Cutting the dianion of 2,3-naphthoquinodimethane into fragments: lower bounds in the Hubbard model

The neutral parent is C₁₂H₁₀, with the SMILES C=C1C=C2C=CC=CC2=CC1=C. Its 12 carbons, numbered in that order, have one π orbital each, and the 13 bonds are 1–2–…–12, 2–11 and 4–9. The Hamiltonian is H = −Σ tᵢⱼhᵢⱼ + U Σ nᵢ↑nᵢ↓, where hᵢⱼ = Σσ (c†ᵢσ cⱼσ + h.c.) hops along a bond. The hopping tᵢⱼ is 1.1 on 1–2, 3–4, 5–6, 7–8, 9–10 and 11–12, and 0.9 on the other bonds, with U = 12.

We bound E₀, the lowest energy of this finite lattice model with 14 π electrons, using interacting pieces of at most six atoms.

Bounds are rounded outwards (lower ones down, upper ones up). Gaps and percentages come from the printed numbers.

From above, the best determinant found, with Sᶻ = 2, gives 19.472 and a Lanczos vector of spin 0 over 627,264 determinants gives E₀ ≤ 17.663, with a hopping energy of −8.37. For a lower bound, put xᵢ = nᵢ − 1 and qᵢ = xᵢ²/2. Since Σxᵢ = 2, the on-site terms equal 12Σqᵢ + 12, and any multiple μ(Σxᵢ − 2) can be subtracted. If H is cut into pieces, E₀ is at least the sum of their lowest eigenvalues, each taken over all electron numbers N and spins S (Anderson's bound).

Start with the hexagons with linking pieces. A linking piece is a bond that those rings miss, with its neighbours if that makes at most six. Each term is shared equally among those of the four pieces that contain it. Here μ = 4.8, which leaves a constant of 21.6. Like pieces share a row.

piece | how many | N, S | energy ≥
−1.1h₁₂ − 0.45h₂₃ − 0.3h₂,₁₁ + 12q₁ + 4(q₂ + q₁₁) + 6q₃ − 4.8x₁ − 1.6(x₂ + x₁₁) − 2.4x₃ | 2 | 5, 1/2 | −0.784
−0.45(h₂₃ + h₄₉ + h₁₀,₁₁) − 0.3h₂,₁₁ − 1.1(h₃₄ + h₉,₁₀) + 4(q₂ + q₁₁) + 6(q₃ + q₄ + q₉ + q₁₀) − 1.6(x₂ + x₁₁) − 2.4(x₃ + x₄ + x₉ + x₁₀) | 1 | 7, 1/2 | −1.912
−0.9(h₄₅ + h₆₇ + h₈₉) − 0.45h₄₉ − 1.1(h₅₆ + h₇₈) + 6(q₄ + q₉) + 12(q₅ + q₆ + q₇ + q₈) − 2.4(x₄ + x₉) − 4.8(x₅ + x₆ + x₇ + x₈) | 1 | 7, 1/2 | −1.790

So E₀ ≥ 21.6 − 2×0.784 − 1.912 − 1.790 = 16.330. The pieces' ground states disagree: ⟨h₂₃⟩ is 0.66 in {2, 3, 4, 9, 10, 11} but 0.81 in {1, 2, 3, 11} (the symmetry-averaged trial state has 0.55), and ⟨q₂⟩ is 0.066 in {2, 10, 11, 12} but 0.241 in {1, 2, 3, 11} (the trial state has 0.121). Moving a little of a term to the piece where it contributes the higher energy raises the sum.

The next table tunes the shares, then adds a free-electron piece that spans the whole graph (its minimum is −Σ|one-electron levels|), and then lets overlapping pieces trade terms Sᵢ·Sⱼ, xᵢxⱼ and longer hops that cancel in the sum. Each entry has its own tuned μ. A piece that lies inside a larger one is dropped.

pieces | how many | atoms in each | equal | tuned | free piece | trades | gap/hopping energy | seconds
bonds | 13 | 2 | 13.74 | 13.87 | 13.93 | 13.93 | 45% | 1.5
stars (an atom and its neighbours) | 10 | 3–4 | 15.76 | 16.60 | 16.60 | 16.61 | 13% | 2.7
connected triples | 18 | 3 | 15.15 | 15.82 | 15.82 | 15.90 | 21% | 3.7
hexagons with linking pieces | 4 | 4–6 | 16.37 | 16.86 | 16.86 | 16.92 | 8.9% | 11
connected sets of four | 27 | 4 | 15.56 | 16.76 | 16.76 | 16.80 | 10% | 22
bonds with all their neighbours | 11 | 4–6 | 16.12 | 17.00 | 17.00 | 17.08 | 7.0% | 28

For the bonds with all their neighbours, the three steps remove 57%, 0% and 5% of the equal shares' gap.

Here is a whole certificate on the bonds with all their neighbours, with the shares from the column “tuned” rounded. Here μ = 4.5, which leaves a constant of 21. Four pieces are left with no terms. Copies are images under the symmetry (1↔12, 2↔11, 3↔10, 4↔9, 5↔8, 6↔7). A piece's slack is its mean in the symmetry-averaged trial state less its bound.

piece | copies | N, S | energy ≥ | slack
−0.35(h₁₂ + h₂₃) − 0.1h₂,₁₁ − 0.15h₃₄ + 3.95q₁ + 3.7q₂ + 3.05q₃ + 0.6q₄ + 0.2q₁₁ − 1.5x₁ − 1.4x₂ − 1.15x₃ − 0.25x₄ − 0.05x₁₁ | 2 | 6, 1 | −0.288 | 0.052
−0.75(h₁₂ + h₁₁,₁₂) − 0.55(h₂₃ + h₁₀,₁₁) − 0.7h₂,₁₁ + 8.05(q₁ + q₁₂) + 8.1(q₂ + q₁₁) + 2.8(q₃ + q₁₀) − 3(x₁ + x₁₂) − 3.05(x₂ + x₁₁) − (x₃ + x₁₀) | 1 | 7, 1/2 | −0.942 | 0.119
−0.35h₃₄ − 0.45h₄₅ − 0.1h₄₉ − 0.25h₅₆ + 2.2q₃ + 3.85q₄ + 4.05q₅ + 1.85q₆ + 0.15q₉ − 0.8x₃ − 1.45(x₄ + x₅) − 0.7x₆ | 2 | 6, 0 | −0.368 | 0.083
−0.6(h₃₄ + h₉,₁₀) − 0.45(h₄₅ + h₈₉) − 0.7h₄₉ + 3.95(q₃ + q₁₀) + 7.4(q₄ + q₉) + 2.1(q₅ + q₈) − 1.55(x₃ + x₁₀) − 2.8(x₄ + x₉) − 0.7(x₅ + x₈) | 1 | 7, 1/2 | −0.923 | 0.181
−0.85(h₅₆ + h₇₈) − 0.9h₆₇ + 5.85(q₅ + q₈) + 10.15(q₆ + q₇) − 2.35(x₅ + x₈) − 3.8(x₆ + x₇) | 1 | 5, 1/2 | −0.854 | 0.124

So E₀ ≥ 21 − 2×0.288 − 0.942 − 2×0.368 − 0.923 − 0.854 = 16.969. The slacks of all copies add up to 0.694, which is this certificate's gap, and 26% of that lies in the piece on {3, 4, 5, 8, 9, 10}. The best entry in the table of all the cuts gives 17.08 ≤ E₀ ≤ 17.663.